Which parts of the repulsion open the window

Example 1: nitroxyl, in 6-31G

Nitroxyl (HNO, SMILES N=O). Its nuclei are fixed at these points, in Å:
N 0.157 0.557 0
O −0.044 −0.627 0
H −0.743 1.12 0
We keep 12 electrons in 18 localized RHF/6-31G orbitals, and freeze 4 core electrons. Filled in Hartree–Fock: 1 = sp(N), 2 = σ(N–O), 3 = πz(N–O), 4 = σ(N–H), 5 = sp(O), 6 = p(O). Empty: 7 = σ*(N–O), 8 = πz*(N–O), 9 = σ*(N–H). Outer (empty, and beyond the valence shells): 10–13 = s, px, py, pz on N; 14–17 = s, px, py, pz on O; 18 = s on H.

H is the Hamiltonian in these orbitals, defined by its integrals rounded to doubles, and E₀ is its lowest singlet energy, in this finite basis and not the continuum. Energies are in millihartree, measured from the Hartree–Fock energy, rounded to −129.71250 hartree. Hartree–Fock means the solution that our iterations reach, which need not be the lowest. Bounds are proved, rounding errors included, and other numbers are only computed. The bounds are rounded outwards, and the windows between them come from the printed numbers. A solve can stop short of its optimum, usually by under 0.1 millihartree, so two solves of the same program can differ slightly.

A lower bound L comes from a semidefinite program that writes H − L as a sum of squares, plus terms that vanish at this electron number and spin. The P, Q and G conditions supply the squares O†O in which O is a sum of terms a_p a_q (P), of terms a†_p a†_q (Q), or of terms a†_p a_q and a constant (G). The T2′ condition supplies (C + u)†(C + u) + (C + v)(C + v)†, whose three-body parts cancel. Here C is a sum of cubic terms a†_p a_q a_r, and u and v are sums of single annihilators. The T1 condition supplies C†C + CC† with C a sum of terms a_p a_q a_r. For a singlet, T1 and T2′ each split by the spin of C, into a doublet and a quartet part. The quartet part of T2′ has no u or v, so it is plain T2. The dual program minimizes the energy over one- and two-electron density matrices that give the vanishing terms a zero mean and no allowed square a negative one. No real state need have these relaxed density matrices. A square's mean is a quadratic form in its coefficients, so each condition says that this form's matrix has no negative eigenvalue. To write it, we normal-order the terms with respect to Hartree–Fock, and count distinct products of spin-orbital operators as orthonormal.

In the tables of lower bounds, each row adds its own conditions to P, Q and G. T2′ there means its doublet part. Some rows restrict the index triples pqr of C, but not u and v. Occupied means filled in Hartree–Fock, and outer orbitals are the empty ones beyond the valence shells. Before the bound comes the lowest eigenvalue of the added matrix at the relaxed density matrices of P, Q and G (in the last row, of T1 and the T2 quartet at those of T2′), in thousandths. A negative eigenvalue is a violation, and any above −0.05 is shown as 0. Upper bounds come from selected-CI trial states of up to about a million determinants. For each state we try two or more choices of orbitals and starting point, suggested by a rough solve with the whole T2′ doublet, and keep the most promising. The number in brackets after each upper bound is the state's second-order perturbation correction, which estimates how far the bound is from the truth, unless the search has missed a lower state. Where a second-order correction has too many terms to sum, we estimate it from a random sample of them.

Write H as its Hartree–Fock energy plus F + V, where F is the Fock operator and V the repulsion, both normal-ordered with respect to Hartree–Fock. Without V the lower bound would be exact: the orbital energies have a gap of 507, and for any chemical potential μ in that gap, F − μ(N̂ − N) is a sum of squares, where N̂ counts the electrons and N is their number. To see what makes it inexact we now alter H, and let E₀ be the lowest singlet energy of each altered Hamiltonian.

First we replace V by λV, to see how fast each window opens. Second order (MP2) gives E₀ ≈ −242.7 λ². From the second table on, the exponent is the power of λ that the window follows since the table before, wherever both windows exceed 0.02.

At λ = 0.3, second order gives −21.8, and E₀ ≤ −21.823 (0.00).
conditions | T2′ triples | lowest eigenvalue | E₀ ≥ | window
P, Q and G alone | 0 | – | −25.202 | 3.379
T2′ with at least one index occupied | 4104 | −1.4 | −21.855 | 0.032
T2′ in full | 5832 | −1.4 | −21.834 | 0.011
T2′, T1 and the T2 quartet | – | 0 | −21.834 | 0.011

At λ = 0.5, second order gives −60.7, and E₀ ≤ −61.068 (0.00).
conditions | T2′ triples | lowest eigenvalue | E₀ ≥ | window | exponent
P, Q and G alone | 0 | – | −71.353 | 10.285 | 2.2
T2′ with at least one index occupied | 4104 | −4.3 | −61.275 | 0.207 | 3.7
T2′ in full | 5832 | −4.4 | −61.146 | 0.078 | –
T2′, T1 and the T2 quartet | – | 0 | −61.145 | 0.077 | –

At λ = 0.8, second order gives −155.3, and E₀ ≤ −160.174 (−0.04).
conditions | T2′ triples | lowest eigenvalue | E₀ ≥ | window | exponent
P, Q and G alone | 0 | – | −191.844 | 31.670 | 2.4
T2′ with at least one index occupied | 4104 | −13.5 | −161.782 | 1.608 | 4.4
T2′ in full | 5832 | −13.8 | −160.823 | 0.649 | 4.5
T2′, T1 and the T2 quartet | – | 0 | −160.822 | 0.648 | 4.5

At λ = 1, second order gives −242.7, and E₀ ≤ −257.157 (−0.16).
conditions | T2′ triples | lowest eigenvalue | E₀ ≥ | window | exponent
P, Q and G alone | 0 | – | −317.389 | 60.232 | 2.9
T2′ with at least one index occupied | 4104 | −26.3 | −262.405 | 5.248 | 5.3
T2′ in full | 5832 | −27.4 | −259.240 | 2.083 | 5.2
T2′, T1 and the T2 quartet | – | −0.2 | −259.240 | 2.083 | 5.2

At λ = 1.3, second order gives −410.2, and E₀ ≤ −542.099 (−1.0).
conditions | T2′ triples | lowest eigenvalue | E₀ ≥ | window | exponent
P, Q and G alone | 0 | – | −675.906 | 133.807 | 3.0
T2′ with at least one index occupied | 4104 | −70.6 | −574.604 | 32.505 | 7.0
T2′ in full | 5832 | −75.4 | −553.071 | 10.972 | 6.3
T2′, T1 and the T2 quartet | – | −4.1 | −551.112 | 9.013 | 5.6

Now we go back to the true F and V, but keep only some classes of V's terms. The class (pq|rs) holds the terms that move one electron from q to p and another from s to r, and their adjoints, where f is a filled orbital and e an empty one.
- (fe|fe): double excitations.
- (fe|ef): exchange between a hole and a particle.
- (ff|ee): attraction between a hole and a particle.
- (ff|ff): scattering of two holes.
- (ee|ee): scattering of two particles.
- (ff|fe): a hole making a particle–hole pair.
- (ee|fe): a particle making a particle–hole pair.
We start from the double excitations alone. Each round tries adding each other class, and keeps the addition that leaves the narrowest T2′ window. We never keep the attraction without both kinds of scattering, which balance it. Before each result we give the first-order change in energy, from the previous trial state. The count of electrons is for the new trial state.

Round 1.
added | first-order change | electrons in empty orbitals | E₀ ≤ | with P, Q and G, ≥ | window | lowest T2′ eigenvalue | with T2′, ≥ | window
nothing, so (fe|fe) alone | – | 0.177 | −241.25 (−0.02) | −282.13 | 40.88 | −13.7 | −241.38 | 0.13
(fe|ef) | 125.2 | 0.082 | −163.49 (−0.01) | −190.04 | 26.55 | −8.5 | −163.72 | 0.23
(ff|ee), (ff|ff) and (ee|ee) | −119.0 | 0.825 | −501.40 (−0.20) | −642.46 | 141.06 | −138.2 | −507.56 | 6.16
(ff|ff) | 62.6 | 0.110 | −194.61 (0.00) | −207.02 | 12.41 | −2.7 | −196.14 | 1.53
(ee|ee) | 64.7 | 0.109 | −193.33 (−0.01) | −206.77 | 13.44 | −2.7 | −194.84 | 1.51
(ff|fe) | 0.0 | 0.218 | −261.13 (−0.14) | −332.02 | 70.89 | −32.8 | −263.12 | 1.99
(ee|fe) | 0.0 | 0.241 | −270.59 (−0.14) | −345.07 | 74.48 | −41.8 | −273.08 | 2.49
We add (fe|ef).

Round 2.
added | first-order change | electrons in empty orbitals | E₀ ≤ | with P, Q and G, ≥ | window | lowest T2′ eigenvalue | with T2′, ≥ | window
(ff|ee), (ff|ff) and (ee|ee) | −52.5 | 0.210 | −246.47 (−0.04) | −300.99 | 54.52 | −23.4 | −248.16 | 1.69
(ff|ff) | 29.1 | 0.057 | −139.99 (0.00) | −148.32 | 8.33 | −1.9 | −140.50 | 0.51
(ee|ee) | 29.2 | 0.057 | −139.76 (0.00) | −149.02 | 9.26 | −2.1 | −140.26 | 0.50
(ff|fe) | 0.0 | 0.091 | −169.96 (−0.03) | −207.15 | 37.19 | −11.3 | −170.68 | 0.72
(ee|fe) | 0.0 | 0.095 | −172.29 (−0.04) | −209.25 | 36.96 | −12.6 | −172.99 | 0.70
We add (ee|ee).

Round 3.
added | first-order change | electrons in empty orbitals | E₀ ≤ | with P, Q and G, ≥ | window | lowest T2′ eigenvalue | with T2′, ≥ | window
(ff|ee) and (ff|ff) | −57.3 | 0.210 | −246.47 (−0.04) | −300.99 | 54.52 | −23.4 | −248.16 | 1.69
(ff|ff) | 19.6 | 0.043 | −123.02 (0.00) | −126.82 | 3.80 | −0.9 | −123.57 | 0.55
(ff|fe) | 0.0 | 0.062 | −144.09 (−0.01) | −156.05 | 11.96 | −2.5 | −144.77 | 0.68
(ee|fe) | 0.0 | 0.064 | −145.23 (−0.01) | −156.43 | 11.20 | −2.4 | −145.91 | 0.68
We add (ff|ff).

Last, we sort V's terms by how local they are. Put each empty orbital with the filled orbital that it has the largest exchange integral with. That gives the domains {1, 10–12}, {2, 7}, {3, 8, 13, 17}, {4, 9, 18}, {5, 14, 16} and {6, 15}, each with one pair of electrons. We keep all of F. The only terms that the last row lacks are those that transfer two electrons between domains.
terms kept | first-order change | electrons in empty orbitals | E₀ ≤ | with P, Q and G, ≥ | window | lowest T2′ eigenvalue | with T2′, ≥ | window
all four indices in one domain | – | 0.179 | −111.32 (0.00) | −111.92 | 0.60 | −2.9 | −111.34 | 0.02
also those that leave each electron in its own domain | −0.8 | 0.191 | −203.14 (0.00) | −226.41 | 23.27 | −31.6 | −204.77 | 1.63
also those that swap electrons between two domains | 13.4 | 0.214 | −201.61 (0.00) | −226.98 | 25.37 | −20.0 | −202.29 | 0.68
also those that transfer one electron in all | 1.3 | 0.227 | −239.05 (−0.06) | −287.99 | 48.94 | −26.8 | −240.45 | 1.40

Example 2: cis-diazene, in 6-31G

The definitions and methods carry over from above, with every symbol now referring to this example.

cis-diazene (H₂N₂, SMILES [H]/N=N\[H], with its heavy atoms numbered from the left). Its nuclei are fixed at these points, in Å:
H1 0 −1.109 −0.799
N2 0 −0.602 0.114
N3 0 0.602 0.114
H4 0 1.109 −0.799
We keep 12 electrons in 20 localized RHF/6-31G orbitals, and freeze 4 core electrons. Filled in Hartree–Fock: 1 = σ(H1–N2), 2 = sp(N2), 3 = σ(N2–N3), 4 = πx(N2–N3), 5 = sp(N3), 6 = σ(N3–H4). Empty: 7 = σ*(H1–N2), 8 = σ*(N2–N3), 9 = πx*(N2–N3), 10 = σ*(N3–H4). Outer (empty, and beyond the valence shells): 11 = s on H1; 12–15 = s, px, py, pz on N2; 16–19 = s, px, py, pz on N3; 20 = s on H4.

Energies are in millihartree, measured from the Hartree–Fock energy, rounded to −109.91305 hartree.

In the tables of lower bounds, each row adds its own conditions to P, Q and G. Before the bound comes the lowest eigenvalue of the added matrix at the relaxed density matrices of P, Q and G, in thousandths.

Write H as its Hartree–Fock energy plus F + V, where F is the Fock operator and V the repulsion, both normal-ordered with respect to Hartree–Fock. Without V the lower bound would be exact: the orbital energies have a gap of 515, and for any chemical potential μ in that gap, F − μ(N̂ − N) is a sum of squares, where N̂ counts the electrons and N is their number.

First we replace V by λV, to see how fast each window opens. Second order (MP2) gives E₀ ≈ −223.0 λ².

At λ = 0.4, second order gives −35.7, and E₀ ≤ −36.348 (0.00).
conditions | T2′ triples | lowest eigenvalue | E₀ ≥ | window
P, Q and G alone | 0 | – | −43.706 | 7.358
T1 | – | −1.3 | −41.025 | 4.677
T2 quartet | – | −1.3 | −39.734 | 3.386
T2′ with no outer index | 1000 | −1.6 | −41.648 | 5.300
T2′ in full | 8000 | −2.9 | −36.379 | 0.031

At λ = 0.6, second order gives −80.3, and E₀ ≤ −83.279 (−0.02).
conditions | T2′ triples | lowest eigenvalue | E₀ ≥ | window | exponent
P, Q and G alone | 0 | – | −101.375 | 18.096 | 2.2
T1 | – | −3.0 | −95.009 | 11.730 | 2.3
T2 quartet | – | −3.1 | −92.397 | 9.118 | 2.4
T2′ with no outer index | 1000 | −4.1 | −96.406 | 13.127 | 2.2
T2′ in full | 8000 | −7.5 | −83.464 | 0.185 | 4.4

At λ = 0.8, second order gives −142.7, and E₀ ≤ −151.813 (−0.07).
conditions | T2′ triples | lowest eigenvalue | E₀ ≥ | window | exponent
P, Q and G alone | 0 | – | −187.735 | 35.922 | 2.4
T1 | – | −5.2 | −175.706 | 23.893 | 2.5
T2 quartet | – | −5.9 | −171.664 | 19.851 | 2.7
T2′ with no outer index | 1000 | −8.5 | −178.191 | 26.378 | 2.4
T2′ in full | 8000 | −15.5 | −152.497 | 0.684 | 4.5

At λ = 1, second order gives −223.0, and E₀ ≤ −245.129 (−0.37).
conditions | T2′ triples | lowest eigenvalue | E₀ ≥ | window | exponent
P, Q and G alone | 0 | – | −310.085 | 64.956 | 2.7
T1 | – | −9.7 | −289.640 | 44.511 | 2.8
T2 quartet | – | −9.0 | −284.702 | 39.573 | 3.1
T2′ with no outer index | 1000 | −16.3 | −293.311 | 48.182 | 2.7
T2′ in full | 8000 | −28.8 | −247.415 | 2.286 | 5.4

At λ = 1.3, second order gives −376.9, and E₀ ≤ −445.815 (−2.2).
conditions | T2′ triples | lowest eigenvalue | E₀ ≥ | window | exponent
P, Q and G alone | 0 | – | −607.111 | 161.296 | 3.5
T1 | – | −23.8 | −562.344 | 116.529 | 3.7
T2 quartet | – | −27.0 | −562.972 | 117.157 | 4.1
T2′ with no outer index | 1000 | −56.8 | −567.478 | 121.663 | 3.5
T2′ in full | 8000 | −81.2 | −464.535 | 18.720 | 8.0

Now we go back to the true F and V, but keep only some classes of V's terms.
We start from the double excitations alone.

Round 1.
added | first-order change | electrons in empty orbitals | E₀ ≤ | with P, Q and G, ≥ | window | lowest T2′ eigenvalue | with T2′, ≥ | window
nothing, so (fe|fe) alone | – | 0.167 | −221.28 (−0.04) | −267.26 | 45.98 | −15.1 | −221.40 | 0.12
(fe|ef) | 100.9 | 0.084 | −156.00 (−0.03) | −186.59 | 30.59 | −9.4 | −156.21 | 0.21
(ff|ee), (ff|ff) and (ee|ee) | −105.2 | 0.735 | −443.65 (−0.39) | −589.51 | 145.86 | −115.4 | −449.26 | 5.61
(ff|ff) | 54.3 | 0.106 | −180.16 (−0.01) | −193.41 | 13.25 | −2.8 | −181.60 | 1.44
(ee|ee) | 57.8 | 0.105 | −177.91 (−0.01) | −192.25 | 14.34 | −3.2 | −179.29 | 1.38
(ff|fe) | 0.0 | 0.202 | −236.81 (−0.18) | −314.56 | 77.75 | −35.5 | −238.51 | 1.70
(ee|fe) | 0.0 | 0.225 | −246.77 (−0.20) | −329.93 | 83.16 | −43.7 | −249.28 | 2.51
We add (fe|ef).

Round 2.
added | first-order change | electrons in empty orbitals | E₀ ≤ | with P, Q and G, ≥ | window | lowest T2′ eigenvalue | with T2′, ≥ | window
(ff|ee), (ff|ff) and (ee|ee) | −50.6 | 0.215 | −236.33 (−0.14) | −296.72 | 60.39 | −25.8 | −238.06 | 1.73
(ff|ff) | 27.6 | 0.059 | −133.68 (0.00) | −143.07 | 9.39 | −2.2 | −134.19 | 0.51
(ee|ee) | 28.8 | 0.059 | −132.69 (−0.01) | −143.06 | 10.37 | −2.4 | −133.20 | 0.51
(ff|fe) | 0.0 | 0.093 | −161.51 (−0.06) | −203.68 | 42.17 | −13.3 | −162.18 | 0.67
(ee|fe) | 0.0 | 0.097 | −164.21 (−0.06) | −206.89 | 42.68 | −14.5 | −164.92 | 0.71
We add (ff|ff).

Round 3.
added | first-order change | electrons in empty orbitals | E₀ ≤ | with P, Q and G, ≥ | window | lowest T2′ eigenvalue | with T2′, ≥ | window
(ff|ee) and (ee|ee) | −55.1 | 0.215 | −236.33 (−0.14) | −296.72 | 60.39 | −25.8 | −238.06 | 1.73
(ee|ee) | 19.7 | 0.045 | −116.89 (0.00) | −121.01 | 4.12 | −1.0 | −117.43 | 0.54
(ff|fe) | 0.0 | 0.063 | −137.21 (−0.02) | −148.84 | 11.63 | −2.4 | −137.89 | 0.68
(ee|fe) | 0.0 | 0.066 | −139.01 (−0.02) | −150.92 | 11.91 | −2.5 | −139.79 | 0.78
We add (ee|ee).

Last, we sort V's terms by how local they are. Put each empty orbital with the filled orbital that it has the largest exchange integral with. That gives the domains {1, 7, 11}, {2, 12, 14, 15}, {3, 8}, {4, 9, 13, 17}, {5, 16, 18, 19} and {6, 10, 20}, each with one pair of electrons.
terms kept | first-order change | electrons in empty orbitals | E₀ ≤ | with P, Q and G, ≥ | window | lowest T2′ eigenvalue | with T2′, ≥ | window
all four indices in one domain | – | 0.169 | −111.48 (0.00) | −112.41 | 0.93 | −5.5 | −111.51 | 0.03
also those that leave each electron in its own domain | −0.7 | 0.188 | −188.54 (−0.01) | −199.73 | 11.19 | −16.2 | −188.98 | 0.44
also those that swap electrons between two domains | 11.5 | 0.213 | −188.18 (−0.02) | −212.01 | 23.83 | −22.3 | −188.82 | 0.64
also those that transfer one electron in all | 5.0 | 0.227 | −228.04 (−0.18) | −281.65 | 53.61 | −28.2 | −229.68 | 1.64

Example 3: trans-diazene with its N3–H4 bond stretched to 1.75 Å, in 6-31G

The definitions and methods carry over from above, with every symbol now referring to this example.

trans-diazene (H₂N₂, SMILES [H]/N=N/[H], with its heavy atoms numbered from the left), with its N3–H4 bond stretched from 1.04 to 1.75 Å. Its nuclei are fixed at these points, in Å:
H1 −0.627 −1.265 0
N2 0.174 −0.609 0
N3 −0.243 0.553 0
H4 1.111 1.661 0
We keep 12 electrons in 20 localized RHF/6-31G orbitals, and freeze 4 core electrons. Filled in Hartree–Fock: 1 = σ(H1–N2), 2 = sp(N2), 3 = σ(N2–N3), 4 = πz(N2–N3), 5 = sp(N3), 6 = σ(N3–H4). Empty: 7 = σ*(H1–N2), 8 = σ*(N2–N3), 9 = πz*(N2–N3), 10 = σ*(N3–H4). Outer (empty, and beyond the valence shells): 11 = s on H1; 12–15 = s, px, py, pz on N2; 16–19 = s, px, py, pz on N3; 20 = s on H4.

Energies are in millihartree, measured from the Hartree–Fock energy, rounded to −109.80788 hartree.

In the tables of lower bounds, each row adds its own conditions to P, Q and G. Before the bound comes the lowest eigenvalue of the added matrix at the relaxed density matrices of P, Q and G (in the last row, of T1 and the T2 quartet at those of T2′), in thousandths.

Write H as its Hartree–Fock energy plus F + V, where F is the Fock operator and V the repulsion, both normal-ordered with respect to Hartree–Fock. Without V the lower bound would be exact: the orbital energies have a gap of 417, and for any chemical potential μ in that gap, F − μ(N̂ − N) is a sum of squares, where N̂ counts the electrons and N is their number.

First we replace V by λV, to see how fast each window opens. Second order (MP2) gives E₀ ≈ −261.6 λ².

At λ = 0.25, second order gives −16.4, and E₀ ≤ −16.491 (0.00).
conditions | T2′ triples | lowest eigenvalue | E₀ ≥ | window
P, Q and G alone | 0 | – | −19.427 | 2.936
T2 quartet | – | −0.6 | −17.787 | 1.296
T2′ with at least two indices occupied | 1728 | −1.2 | −17.214 | 0.723
T2′ in full | 8000 | −1.6 | −16.499 | 0.008
T2′, T1 and the T2 quartet | – | 0 | −16.499 | 0.008

At λ = 0.6, second order gives −94.2, and E₀ ≤ −98.470 (−0.03).
conditions | T2′ triples | lowest eigenvalue | E₀ ≥ | window | exponent
P, Q and G alone | 0 | – | −118.184 | 19.714 | 2.2
T2 quartet | – | −3.8 | −108.831 | 10.361 | 2.4
T2′ with at least two indices occupied | 1728 | −7.8 | −106.295 | 7.825 | 2.7
T2′ in full | 8000 | −10.2 | −98.737 | 0.267 | –
T2′, T1 and the T2 quartet | – | 0 | −98.737 | 0.267 | –

At λ = 0.8, second order gives −167.4, and E₀ ≤ −181.498 (−0.14).
conditions | T2′ triples | lowest eigenvalue | E₀ ≥ | window | exponent
P, Q and G alone | 0 | – | −221.140 | 39.642 | 2.4
T2 quartet | – | −7.6 | −204.598 | 23.100 | 2.8
T2′ with at least two indices occupied | 1728 | −15.3 | −201.368 | 19.870 | 3.2
T2′ in full | 8000 | −20.5 | −182.563 | 1.065 | 4.8
T2′, T1 and the T2 quartet | – | −0.1 | −182.563 | 1.065 | 4.8

At λ = 1, second order gives −261.6, and E₀ ≤ −298.385 (−0.56).
conditions | T2′ triples | lowest eigenvalue | E₀ ≥ | window | exponent
P, Q and G alone | 0 | – | −370.799 | 72.414 | 2.7
T2 quartet | – | −14.1 | −345.193 | 46.808 | 3.2
T2′ with at least two indices occupied | 1728 | −26.6 | −342.813 | 44.428 | 3.6
T2′ in full | 8000 | −39.2 | −301.951 | 3.566 | 5.4
T2′, T1 and the T2 quartet | – | −0.5 | −301.857 | 3.472 | 5.3

At λ = 1.4, second order gives −512.7, and E₀ ≤ −697.335 (−4.9).
conditions | T2′ triples | lowest eigenvalue | E₀ ≥ | window | exponent
P, Q and G alone | 0 | – | −898.984 | 201.649 | 3.0
T2 quartet | – | −41.9 | −855.777 | 158.442 | 3.6
T2′ with at least two indices occupied | 1728 | −58.2 | −860.486 | 163.151 | 3.9
T2′ in full | 8000 | −120.4 | −733.796 | 36.461 | 6.9
T2′, T1 and the T2 quartet | – | −8.7 | −727.945 | 30.610 | 6.5

Now we go back to the true F and V, but keep only some classes of V's terms.
We start from the double excitations alone.

Round 1.
added | first-order change | electrons in empty orbitals | E₀ ≤ | with P, Q and G, ≥ | window | lowest T2′ eigenvalue | with T2′, ≥ | window
nothing, so (fe|fe) alone | – | 0.234 | −257.72 (−0.08) | −310.15 | 52.43 | −24.1 | −257.97 | 0.25
(fe|ef) | 135.6 | 0.109 | −174.11 (−0.03) | −206.07 | 31.96 | −11.1 | −174.40 | 0.29
(ff|ee), (ff|ff) and (ee|ee) | −136.3 | 1.439 | −597.46 (−0.62) | −800.77 | 203.31 | −222.3 | −611.12 | 13.66
(ff|ff) | 72.5 | 0.139 | −205.31 (−0.02) | −220.60 | 15.29 | −3.5 | −207.48 | 2.17
(ee|ee) | 80.7 | 0.134 | −200.60 (−0.02) | −216.69 | 16.09 | −3.7 | −202.68 | 2.08
(ff|fe) | 0.0 | 0.289 | −278.09 (−0.39) | −376.98 | 98.89 | −52.3 | −281.36 | 3.27
(ee|fe) | 0.0 | 0.341 | −296.83 (−0.46) | −411.99 | 115.16 | −76.2 | −302.61 | 5.78
We add (fe|ef).

Round 2.
added | first-order change | electrons in empty orbitals | E₀ ≤ | with P, Q and G, ≥ | window | lowest T2′ eigenvalue | with T2′, ≥ | window
(ff|ee), (ff|ff) and (ee|ee) | −60.3 | 0.382 | −281.07 (−0.15) | −347.57 | 66.50 | −34.4 | −283.79 | 2.72
(ff|ff) | 33.4 | 0.074 | −147.70 (−0.01) | −157.56 | 9.86 | −2.4 | −148.41 | 0.71
(ee|ee) | 36.6 | 0.072 | −145.46 (−0.01) | −156.20 | 10.74 | −2.7 | −146.17 | 0.71
(ff|fe) | 0.0 | 0.121 | −180.51 (−0.11) | −227.07 | 46.56 | −15.9 | −181.50 | 0.99
(ee|fe) | 0.0 | 0.129 | −185.12 (−0.14) | −233.74 | 48.62 | −19.2 | −186.28 | 1.16
We add (ff|ff).

Last, we sort V's terms by how local they are. Put each empty orbital with the filled orbital that it has the largest exchange integral with. That gives the domains {1, 7, 11}, {2, 12–14}, {3, 8}, {4, 9, 15, 19}, {5, 16–18} and {6, 10, 20}, each with one pair of electrons.
terms kept | first-order change | electrons in empty orbitals | E₀ ≤ | with P, Q and G, ≥ | window | lowest T2′ eigenvalue | with T2′, ≥ | window
all four indices in one domain | – | 0.365 | −152.25 (0.00) | −153.55 | 1.30 | −8.0 | −152.30 | 0.05
also those that leave each electron in its own domain | −2.9 | 0.433 | −229.45 (−0.03) | −244.53 | 15.08 | −20.6 | −230.35 | 0.90
also those that swap electrons between two domains | 11.7 | 0.468 | −232.57 (−0.03) | −263.38 | 30.81 | −29.3 | −234.01 | 1.44
also those that transfer one electron in all | 9.4 | 0.454 | −278.61 (−0.28) | −342.74 | 64.13 | −39.9 | −281.44 | 2.83

Example 4: cis-diazene with its H1–N2–N3–H4 dihedral at 88°, in 6-31G

The definitions and methods carry over from above, with every symbol now referring to this example.

cis-diazene (H₂N₂, SMILES [H]/N=N\[H], with its heavy atoms numbered from the left), turned about its N2–N3 bond so that the dihedral H1–N2–N3–H4 is 88° (from 0°). Its nuclei are fixed at these points, in Å:
H1 1.137 −0.582 0.575
N2 0.602 0.028 −0.082
N3 −0.602 −0.028 −0.082
H4 −1.137 0.582 0.575
We keep 12 electrons in 20 localized RHF/6-31G orbitals, and freeze 4 core electrons. Filled in Hartree–Fock: 1 = σ(H1–N2), 2 = sp(N2), 3 = σ(N2–N3), 4 = π(N2–N3), 5 = sp(N3), 6 = σ(N3–H4). Empty: 7 = σ*(H1–N2), 8 = σ*(N2–N3), 9 = π*(N2–N3), 10 = σ*(N3–H4). Outer (empty, and beyond the valence shells): 11 = s on H1; 12–15 = s, px, py, pz on N2; 16–19 = s, px, py, pz on N3; 20 = s on H4.

Energies are in millihartree, measured from the Hartree–Fock energy, rounded to −109.81586 hartree.

In the tables of lower bounds, each row adds its own conditions to P, Q and G. Before the bound comes the lowest eigenvalue of the added matrix at the relaxed density matrices of P, Q and G (in the last row, of T1 and the T2 quartet at those of T2′), in thousandths.

Write H as its Hartree–Fock energy plus F + V, where F is the Fock operator and V the repulsion, both normal-ordered with respect to Hartree–Fock. Without V the lower bound would be exact: the orbital energies have a gap of 383, and for any chemical potential μ in that gap, F − μ(N̂ − N) is a sum of squares, where N̂ counts the electrons and N is their number.

First we replace V by λV, to see how fast each window opens. Second order (MP2) gives E₀ ≈ −226.0 λ².

At λ = 0.25, second order gives −14.1, and E₀ ≤ −14.274 (0.00).
conditions | T2′ triples | lowest eigenvalue | E₀ ≥ | window
P, Q and G alone | 0 | – | −17.075 | 2.801
T1 | – | −0.5 | −16.077 | 1.803
T2′ with at most one outer index | 4000 | −0.9 | −14.474 | 0.200
T2′ in full | 8000 | −1.1 | −14.281 | 0.007
T2′, T1 and the T2 quartet | – | 0 | −14.281 | 0.007

At λ = 0.5, second order gives −56.5, and E₀ ≤ −58.291 (−0.01).
conditions | T2′ triples | lowest eigenvalue | E₀ ≥ | window | exponent
P, Q and G alone | 0 | – | −70.750 | 12.459 | 2.2
T1 | – | −1.9 | −66.429 | 8.138 | 2.2
T2′ with at most one outer index | 4000 | −4.2 | −59.564 | 1.273 | 2.7
T2′ in full | 8000 | −5.2 | −58.385 | 0.094 | –
T2′, T1 and the T2 quartet | – | 0 | −58.385 | 0.094 | –

At λ = 0.8, second order gives −144.6, and E₀ ≤ −155.505 (−0.22).
conditions | T2′ triples | lowest eigenvalue | E₀ ≥ | window | exponent
P, Q and G alone | 0 | – | −195.054 | 39.549 | 2.5
T1 | – | −5.3 | −182.359 | 26.854 | 2.5
T2′ with at most one outer index | 4000 | −14.9 | −161.541 | 6.036 | 3.3
T2′ in full | 8000 | −18.0 | −156.462 | 0.957 | 4.9
T2′, T1 and the T2 quartet | – | −0.1 | −156.462 | 0.957 | 4.9

At λ = 1, second order gives −226.0, and E₀ ≤ −258.483 (−1.0).
conditions | T2′ triples | lowest eigenvalue | E₀ ≥ | window | exponent
P, Q and G alone | 0 | – | −346.757 | 88.274 | 3.6
T1 | – | −11.2 | −321.306 | 62.823 | 3.8
T2′ with at most one outer index | 4000 | −46.4 | −276.366 | 17.883 | 4.9
T2′ in full | 8000 | −51.9 | −264.047 | 5.564 | 7.9
T2′, T1 and the T2 quartet | – | −1.7 | −263.466 | 4.983 | 7.4

At λ = 1.2, second order gives −325.4, and E₀ ≤ −495.376 (−1.7).
conditions | T2′ triples | lowest eigenvalue | E₀ ≥ | window | exponent
P, Q and G alone | 0 | – | −608.361 | 112.985 | 1.4
T1 | – | −16.2 | −575.063 | 79.687 | 1.3
T2′ with at most one outer index | 4000 | −53.3 | −519.663 | 24.287 | 1.7
T2′ in full | 8000 | −62.1 | −502.306 | 6.930 | 1.2
T2′, T1 and the T2 quartet | – | −1.3 | −501.955 | 6.579 | 1.5

Now we go back to the true F and V, but keep only some classes of V's terms.
We start from all of them. Each round tries removing each class but the double excitations, and keeps the removal that leaves the narrowest T2′ window.

Round 1.
removed | first-order change | electrons in empty orbitals | E₀ ≤ | with P, Q and G, ≥ | window | lowest T2′ eigenvalue | with T2′, ≥ | window
(fe|ef) | −112.9 | 1.030 | −503.84 (−3.4) | −731.69 | 227.85 | −130.6 | −527.36 | 23.52
(ff|ee) | 733.8 | 0.047 | −118.54 (−0.03) | −123.13 | 4.59 | −1.0 | −119.33 | 0.79
(ff|ff) and (ff|ee) | 539.5 | 0.063 | −135.24 (−0.04) | −146.63 | 11.39 | −2.6 | −136.03 | 0.79
(ee|ee) and (ff|ee) | 530.7 | 0.063 | −136.08 (−0.06) | −146.41 | 10.33 | −2.3 | −136.92 | 0.84
(ff|fe) | 18.8 | 2.177 | −357.48 (−0.82) | −498.94 | 141.46 | −80.6 | −367.14 | 9.66
(ee|fe) | 36.7 | 2.179 | −344.61 (−0.61) | −490.11 | 145.50 | −91.5 | −353.93 | 9.32
We remove (ff|ee).

Round 2.
removed | first-order change | electrons in empty orbitals | E₀ ≤ | with P, Q and G, ≥ | window | lowest T2′ eigenvalue | with T2′, ≥ | window
(fe|ef) | −26.2 | 0.081 | −154.84 (−0.03) | −161.78 | 6.94 | −1.3 | −156.62 | 1.78
(ff|ff) | −14.2 | 0.063 | −135.24 (−0.04) | −146.63 | 11.39 | −2.6 | −136.03 | 0.79
(ee|ee) | −14.9 | 0.063 | −136.08 (−0.06) | −146.41 | 10.33 | −2.3 | −136.92 | 0.84
(ff|fe) | 0.4 | 0.049 | −120.95 (−0.03) | −126.25 | 5.30 | −1.1 | −121.72 | 0.77
(ee|fe) | 2.2 | 0.049 | −119.99 (−0.03) | −125.38 | 5.39 | −1.1 | −120.73 | 0.74
We remove (ee|fe).

Round 3.
removed | first-order change | electrons in empty orbitals | E₀ ≤ | with P, Q and G, ≥ | window | lowest T2′ eigenvalue | with T2′, ≥ | window
(fe|ef) | −27.3 | 0.086 | −158.43 (−0.04) | −166.95 | 8.52 | −2.4 | −160.23 | 1.80
(ff|ff) | −14.6 | 0.065 | −137.23 (−0.06) | −150.71 | 13.48 | −3.0 | −137.97 | 0.74
(ee|ee) | −15.3 | 0.065 | −137.97 (−0.05) | −149.84 | 11.87 | −2.6 | −138.71 | 0.74
(ff|fe) | 5.6 | 0.045 | −117.29 (−0.02) | −121.49 | 4.20 | −1.0 | −117.85 | 0.56
We remove (ff|fe).

Last, we sort V's terms by how local they are. Put each empty orbital with the filled orbital that it has the largest exchange integral with. That gives the domains {1, 7, 11}, {2, 12, 13, 15}, {3, 8}, {4, 9, 14, 18}, {5, 16, 17, 19} and {6, 10, 20}, each with one pair of electrons.
terms kept | first-order change | electrons in empty orbitals | E₀ ≤ | with P, Q and G, ≥ | window | lowest T2′ eigenvalue | with T2′, ≥ | window
all four indices in one domain | – | 0.198 | −114.64 (0.00) | −116.40 | 1.76 | −11.1 | −114.69 | 0.05
also those that leave each electron in its own domain | −2.5 | 2.068 | −286.51 (−0.09) | −309.87 | 23.36 | −22.2 | −287.42 | 0.91
also those that swap electrons between two domains | 84.2 | 1.838 | −218.03 (−0.16) | −259.59 | 41.56 | −30.8 | −220.73 | 2.70
also those that transfer one electron in all | 59.6 | 0.490 | −237.00 (−1.0) | −328.14 | 91.14 | −59.4 | −243.87 | 6.87